A ground-state bootstrap for the XXZ chain in a transverse field

Each site n ∈ ℤ has a spin ½, with Pauli matrices Xₙ, Yₙ, Zₙ, and

H = Σₙ [YₙYₙ₊₁ + ZₙZₙ₊₁ + 2 XₙXₙ₊₁ − 1.5 Zₙ].

Without a trial state, bound ⟨ZₙZₙ₊₁⟩ and the energy per site, e, in every translation-invariant ground state.

Bounds are rounded outwards (lower ones down, upper ones up). Widths and percentages come from the printed bounds.

A ground state is stationary and no local operator A can lower its energy, so ⟨[H, A]⟩ = 0 and ⟨A†[H, A]⟩ ≥ 0. Here

[H, Xₙ] = 2i(−1.5Yₙ − Yₙ₋₁Zₙ + Zₙ₋₁Yₙ + YₙZₙ₊₁ − ZₙYₙ₊₁),
[H, Yₙ] = 2i(1.5Xₙ + 2Xₙ₋₁Zₙ − Zₙ₋₁Xₙ − XₙZₙ₊₁ + 2ZₙXₙ₊₁),
[H, Zₙ] = 2i(−2Xₙ₋₁Yₙ + Yₙ₋₁Xₙ + XₙYₙ₊₁ − 2YₙXₙ₊₁).

A semidefinite program over locally translation-invariant density matrices on three spins gives only ⟨ZₙZₙ₊₁⟩ ≥ −1. Each line adds one equation, or the real part of one inequality, rescaled and with its strings translated to the origin. It was picked for its gain and brevity, from up to 12 violated ones tried at that step. Its value at the previous optimum and the program's new bound follow. Any last steps that gained almost nothing are left out.
- A = Z₁ − 2Z₂ − 2iX₁Y₂: ⟨6Z₁ − 20X₁X₂ − 13Y₁Y₂ + 4Z₁Z₂ − 8X₁X₃ − 2Y₁Y₃⟩ ≥ 10 (was −4.00), and now ⟨ZₙZₙ₊₁⟩ ≥ −0.893.

Starting afresh from ⟨ZₙZₙ₊₁⟩ ≤ 1:
- A = Y₁ − Y₂ − iZ₁X₂: ⟨15Z₁ − 28X₁X₂ + 8Y₁Y₂ − 20Z₁Z₂ − 8X₁X₃ − 4Z₁Z₃⟩ ≥ 12 (was −24.00), and now ⟨ZₙZₙ₊₁⟩ ≤ 0.685.
- A = X₁ − 2X₂ − iY₁Z₂: ⟨6Z₁ + X₁X₂ − 8Y₁Y₂ − 8Z₁Z₂ − 2Y₁Y₃ − Z₁Z₃⟩ ≥ 3 (was −7.97), and now ⟨ZₙZₙ₊₁⟩ ≤ 0.213.
- A = Y₁ − 2Y₂ + 2iX₁Z₂: ⟨39Z₁ − 80X₁X₂ + 16Y₁Y₂ − 52Z₁Z₂ − 32X₁X₃ − 8Z₁Z₃⟩ ≥ 40 (was 34.37), and now ⟨ZₙZₙ₊₁⟩ ≤ 0.175.
- A = X₁Y₂: ⟨2Z₁ + 3X₁X₂ − 3Y₁Y₂ − 2X₁X₂Z₃ + 4X₁Z₂X₃ − 2Y₁Z₂Y₃ + 2Z₁Y₂Y₃⟩ = 0 (was 0.51), and now ⟨ZₙZₙ₊₁⟩ ≤ 0.173.

Starting afresh from e ≤ 2.716:
- A = X₁X₂ + 2iX₁Y₂ − 2Y₁Y₂: ⟨51Z₁ − 32X₁X₂ − 10Y₁Y₂ − 36Z₁Z₂ − 8Z₁Z₃ + 4Y₁Y₂Z₃ + 16Z₁X₂X₃ + 12Z₁Z₂Z₃⟩ ≥ 18 (was −106.18), and now e ≤ 0.461.
- A = 2Z₁ − iX₁Y₂ + iY₁X₂: ⟨13X₁X₂ + 8Y₁Y₂ − 4Z₁Z₂ + 4X₁X₃ + 2Y₁Y₃ − 2Z₁Z₃⟩ ≤ −6 (was 13.27), and now e ≤ −0.222.
- A = 2Y₂ − Y₁Z₂ + 2Z₁Y₂: ⟨Z₁ + 66X₁X₂ + 22Y₁Y₂ + 20Z₁Z₂ − 32X₁X₃ − 8X₁Z₂X₃ + 4Y₁Y₂Z₃ + 4Y₁Z₂Y₃ + 36Z₁X₂X₃ + 16Z₁Z₂Z₃⟩ ≤ 0 (was 57.11), and now e ≤ −0.418.

The state may be averaged over complex conjugation and over the Pauli strings that commute with H, which settles many equations. With the remaining ones that fit the window (for single strings A within it), and the inequalities of all A on k adjacent spins, the bounds are as follows. Widths are those of e, relative to the estimate |e| ≈ 2.59114 from the trial state below.

spins | k | equations | ⟨ZₙZₙ₊₁⟩ | e | width / |e| | time
3 | 2 | 2 | −0.842 to 0.029 | −2.911 to −1.536 | 53% | 0.09 s
4 | 3 | 10 | −0.659 to −0.144 | −2.753 to −1.961 | 31% | 0.3 s
5 | 3 | 44 | −0.575 to −0.213 | −2.727 to −2.130 | 23% | 0.6 s
6 | 3 | 184 | −0.572 to −0.219 | −2.655 to −2.154 | 19% | 8 s

A matrix-product state of bond dimension 32 has ⟨ZₙZₙ₊₁⟩ = −0.3682 and proves e ≤ −2.59114. On six spins:

conditions | ⟨ZₙZₙ₊₁⟩
equations only | −0.801 to 0.924
equations, k = 1 | −0.801 to 0.646
equations, k = 2 | −0.632 to −0.023
equations, k = 3 | −0.572 to −0.219
e ≤ −2.59114 only | −0.577 to −0.234
equations, k = 3, e ≤ −2.59114 | −0.482 to −0.261

On six spins positivity alone gives e ≥ −2.655, and commutators add nothing to these digits. Without a trial state, the best bounds are −0.572 ≤ ⟨ZₙZₙ₊₁⟩ ≤ −0.219 and −2.655 ≤ e ≤ −2.154. They come from the first table's row for six spins. The programs' certificates are not printed.